TM gap above band 4 of a rectangular photonic crystal of square rods, with plane group p2mg

Light in the plane of an infinite crystal obeys −∇²E = (2πν)² εE, for the field perpendicular to the plane, where ν is 1 over the vacuum wavelength. The cell is spanned by perpendicular vectors of lengths 1 and 1.25. With centres in fractional coordinates, ε = 12 in squares of side 0.16 (parallel to the axes) centred at (0.05, 1/4), (0.45, 1/4), (0.55, 3/4) and (0.95, 3/4); ε = 12 in squares of side 0.12 (parallel to the axes) centred at (1/4, 0.6) and (3/4, 0.4); and ε = 1 elsewhere. Bound max ν₄(k) and min ν₅(k) over the Brillouin zone.

Bounds, including that on |k|, are rounded outwards (lower ones down, upper ones up). So are the percentages that bound gap/midgap, which come from the printed bounds on ν.

Wave vectors are listed in the reciprocal basis, so exp(2πi G·r) is periodic for integers G = (h, j), and |G|² = h² + 0.64j². The squares fill f = 4×0.16²/1.25 ≈ 0.08192 and 2×0.12²/1.25 ≈ 0.02304 of the cell. So ε has mean 2.155 and Fourier coefficients 11 × Σ f F S, where F is the product of sin x/x at x = π × side × each Cartesian component of G, and S is the mean of exp(−2πi G·r) over the centres. These are the first few, with each entry calculated from unrounded values:

G | G² | F | S | coefficient
(0, 1) | 0.64 | 0.973, 0.985 | 0, −0.809 | −0.202
(1, 0) | 1 | 0.958, 0.976 | 0, 0 | 0
(1, 1) | 1.64 | 0.933, 0.962 | −0.309, 0.588 | −0.116
(0, 2) | 2.56 | 0.896, 0.940 | −1, 0.309 | −0.733
(1, 2) | 3.56 | 0.858, 0.918 | 0, −0.951 | −0.221
(2, 0) | 4 | 0.840, 0.908 | 0.809, −1 | 0.382
(2, 1) | 4.64 | 0.817, 0.894 | 0, 0.809 | 0.183

Write [g] for a function's matrix in the kept plane waves. Ritz's method, with [ε], gives upper bounds. By Cauchy–Schwarz, multiplication by a positive g is at least the operator that is [1/g]⁻¹ on those waves and 0 on the rest. Apply that to g = c − ε, with a constant c > 12. The omitted waves then decouple and see ε = c. So replacing [ε] by c − [1/g]⁻¹ gives lower bounds, so long as each omitted wave has |k + G|² ≥ cν².

Symmetry and time reversal leave 1/4 of the zone, a quadrilateral with corners Γ = (0, 0), Y = (0, 1/2), X = (1/2, 0) and S = (1/2, 1/2). There |k| ≤ 0.641, so c = (least omitted |G| − 0.641)²/0.73², rounded down, serves up to ν = 0.73. Where a coarse search puts the edges:

waves | next G² | c | ν₄ at Γ | ν₅ at Γ | time
15 | 4 | 3.46 | ≤ 0.650, no lower bound | ≤ 0.650, no lower bound | 3 ms
47 | 11.56 | 14.2 | [0.485, 0.598] | [0.493, 0.623] | 6 ms
133 | 35.24 | 52.6 | [0.5747, 0.5827] | [0.5973, 0.6072] | 28 ms
353 | 89.96 | 146 | [0.5801, 0.5819] | [0.6036, 0.6058] | 0.2 s

With 353 waves, the symmetry points and corners have:

k | vacuum ν² | ν₄ | ν₅
Γ | 0, 16/25 (×2), 1 (×2) | [0.580, 0.582] | [0.603, 0.606]
Y | 4/25 (×2), 29/25 (×4) | [0.559, 0.561] | [0.639, 0.643]
X | 1/4 (×2), 0.89 (×4) | [0.500, 0.503] | [0.662, 0.665]
S | 0.41 (×4), 1.69 (×4) | [0.421, 0.424] | [0.677, 0.681]

The quadratic form is convex in k. So on a triangle, the top Ritz value in the centre's four lowest states is greatest at a corner, and bounds ν₄ from above. Five triangles give ν₄ ≤ 0.6080:

corners | its ν there
Γ, Y, (1/4, 1/4) | 0.6012, 0.5769, 0.5555
Γ, (1/4, 0), (1/4, 1/4) | 0.5986, 0.5567, 0.5537
(1/4, 0), X, (1/4, 1/4) | 0.5580, 0.5144, 0.5484
(1/4, 1/4), Y, S | 0.5449, 0.6080, 0.4508
(1/4, 1/4), X, S | 0.5468, 0.5416, 0.4437

For ν₅, take the lower-bound form, replace it by its tangent in k at the centre, and add a large penalty, of rank four, on its own four lowest states there. The least eigenvalue is then at most ν₅², and concave in k, so it's least at a corner. Five triangles give ν₅ ≥ 0.5758:

corners | its ν there
Γ, (0, 1/4), (1/4, 1/4) | 0.5822, 0.6217, 0.6385
Γ, X, (1/4, 1/4) | 0.5758, 0.6457, 0.6371
(0, 1/4), Y, (1/4, 1/4) | 0.6234, 0.6284, 0.6376
(1/4, 1/4), Y, S | 0.6433, 0.6046, 0.6631
(1/4, 1/4), X, S | 0.6421, 0.6412, 0.6673

Now bisect the worst cell repeatedly, each half keeping its parent's bound if that is better.

triangles | max ν₄ ≤ | min ν₅ ≥ | gap/midgap ≥ | time
2 + 2 | 0.6391 | 0.5420 | not proved | 0.1 s
5 + 5 | 0.6080 | 0.5758 | not proved | 0.4 s
20 + 20 | 0.5831 | 0.6034 | 3.4% | 1.8 s
80 + 80 | 0.5819 | 0.6036 | 3.6% | 7.7 s

So 0.5819 < ν < 0.6036 has no TM mode. Conversely ν₄ ≥ 0.5801 at Γ and ν₅ ≤ 0.6058 there too, which encloses both edges and limits the ratio to 4.4%. Before rounding, the cutoff's uncertainty in those two levels makes up nearly all of the enclosures' combined width. Those two Ritz states hold 90% and 65% of their electric energy where ε = 12.

TE modes fill this gap: band 2 runs from below 0.371 at Y to above 0.653 at Γ.

With 147 waves and other sizes:

side | max ν₄ | min ν₅
0.13, 0.09 | [0.640, 0.658] | [0.666, 0.685]
0.15, 0.11 | [0.591, 0.605] | [0.616, 0.632]
0.17, 0.13 | [0.552, 0.563] | [0.571, 0.584]
0.19, 0.15 | [0.520, 0.530] | [0.531, 0.543]